Building the Kantorovich potential of five dipoles on 10 sites of a triangular lattice

A finite lattice model has five dipoles, at most one per site. Along two unit vectors at 60°, the sites are A (1,0), B (2,0), C (3,0), D (4,0), E (1,1), F (2,1), G (3,1), H (0,2), J (1,2), K (2,2):

  A B C D
   E F G
  H J K

The dipolar pair energy 200/r³ is rounded to w = 200, 38, 25, 11, 7, 5 at squared distances r² = 1, 3, 4, 7, 9, 12. The mean occupations are ρ = A 0.25, B 0.45, C 0.85, D 0.95, E 0.25, F 0.45, G 0.9, H 0.15, J 0.25, K 0.5. A plan is a mixture of configurations (lists of occupied sites) with these means, and V is the least mean repulsion of any plan. No quantum state with these occupations has less.

The pair energies are
    B   C   D   E   F   G   H   J   K
A 200  25   7 200  38  11  38  25  11
B     200  25 200 200  38  25  38  25
C         200  38 200 200  11  25  38
D              11  38 200   5  11  25
E                 200  25 200 200  38
F                     200  38 200 200
G                          11  38 200
H                             200  25
J                                 200

Given any potential u on the sites, call a configuration's repulsion minus its sum of u its net energy. If c is the lowest of the 252 net energies, averaging gives V ≥ c + Σ u_i ρ_i. Start from the Hartree potential Σ_{j≠i} w_ij ρ_j, rounded: u = A 212, B 444, C 593, D 399, E 394, F 691, G 587, H 174, J 359, K 403. The lowest is ACDFK, with c = 782 − 212 − 593 − 399 − 691 − 403 = −1516, so V ≥ −1516 + 2391 = 875.

If every lowest configuration has at most k dipoles in a set S, but ρ(S) > k, raising u on S by δ gains δ(ρ(S) − k), until a fuller configuration ties. Each step scans many sets for an S with a large gain. It lists the configurations that are lowest, then one that ties with them soonest and its present net energy.
1. S = CDG has ρ = 2.7 but gets 2 from ACDFK. ACDGJ has 3 there, at 742 − 212 − 593 − 399 − 587 − 359 = −1408, so δ = 108. Now u = (212, 444, 701, 507, 394, 691, 695, 174, 359, 403), c = −1732, V ≥ 950.6.
2. S = BCDFGK has ρ = 4.1 but gets at most 4 from ACDFK, ACDGJ. BCDGK has 5 there, at 1151 − 444 − 701 − 507 − 695 − 403 = −1599, so δ = 133. Now u = (212, 577, 834, 640, 394, 824, 828, 174, 359, 536), c = −2264, V ≥ 963.9.
3. S = CFG has ρ = 2.2 but gets 2 from ACDFK, BCDGK. ACDFG has 3 there, at 1119 − 212 − 834 − 640 − 824 − 828 = −2219, so δ = 45. Now u = (212, 577, 879, 640, 394, 869, 873, 174, 359, 536), c = −2354, V ≥ 972.9.
4. S = AGHJK has ρ = 2.05 but gets 2 from ACDFG, ACDFK, BCDGK. BCGHK has 3 there, at 773 − 577 − 879 − 873 − 174 − 536 = −2266, so δ = 88. Now u = (300, 577, 879, 640, 394, 869, 961, 262, 447, 624), c = −2530, V ≥ 977.3.
5. S = EFGJK has ρ = 2.35 but gets 2 from ACDFG, ACDFK, BCDGK, BCGHK. CDEGK has 3 there, at 975 − 879 − 640 − 394 − 961 − 624 = −2523, so δ = 7. Now u = (300, 577, 879, 640, 401, 876, 968, 262, 454, 631), c = −2544, V ≥ 979.75.
6. S = CDFGHJK has ρ = 4.05 but gets 4 from ACDFG, ACDFK, BCDGK, BCGHK, CDEGK. CDFGH has 5 there, at 1103 − 879 − 640 − 876 − 968 − 262 = −2522, so δ = 22. Now u = (300, 577, 901, 662, 401, 898, 990, 284, 476, 653), c = −2632, V ≥ 980.85.
7. S = BEFJ has ρ = 1.4 but gets 1 from ACDFG, ACDFK, BCDGK, BCGHK, CDEGK, CDFGH. BCDGJ has 2 there, at 975 − 577 − 901 − 662 − 990 − 476 = −2631, so δ = 1. Now u = (300, 578, 901, 662, 402, 899, 990, 284, 477, 653), c = −2633, V ≥ 981.25.
8. S = FGJK has ρ = 2.1 but gets 2 from ACDFG, ACDFK, BCDGJ, BCDGK, BCGHK, BDFGH, CDEGK, CDFGH. BDFGK has 3 there, at 1151 − 578 − 662 − 899 − 990 − 653 = −2631, so δ = 2. Now u = (300, 578, 901, 662, 402, 901, 992, 284, 479, 655), c = −2637, V ≥ 981.45.

The lowest configurations can now be mixed into ρ, and such a plan attains the bound:
probability | configuration | repulsion | sum of u
0.25 | BCDGJ | 200 + 25 + 38 + 38 + 200 + 200 + 25 + 200 + 11 + 38 = 975 | 3612
0.25 | CDEGK | 200 + 38 + 200 + 38 + 11 + 200 + 25 + 25 + 38 + 200 = 975 | 3612
0.15 | ACDFG | 25 + 7 + 38 + 11 + 200 + 200 + 200 + 38 + 200 + 200 = 1119 | 3756
0.1 | ACDFK | 25 + 7 + 38 + 11 + 200 + 200 + 38 + 38 + 25 + 200 = 782 | 3419
0.1 | BDFGK | 25 + 200 + 38 + 25 + 38 + 200 + 25 + 200 + 200 + 200 = 1151 | 3788
0.05 | BCGHK | 200 + 38 + 25 + 25 + 200 + 11 + 38 + 11 + 200 + 25 = 773 | 3410
0.05 | BDFGH | 25 + 200 + 38 + 25 + 38 + 200 + 5 + 200 + 38 + 11 = 780 | 3417
0.05 | CDFGH | 200 + 200 + 200 + 11 + 38 + 200 + 5 + 200 + 38 + 11 = 1103 | 3740
Hence V = 0.25·975 + 0.25·975 + 0.15·1119 + 0.1·782 + 0.1·1151 + 0.05·773 + 0.05·780 + 0.05·1103 = 981.45, which is 214.15 below the mean field, Σ_{i<j} w_ij ρ_i ρ_j = 1195.6. Relative to that 214.15, the gap was 50% initially, 8.2% after step 2, 1.9% after step 4, 0.28% after step 6 and 0.093% after step 7.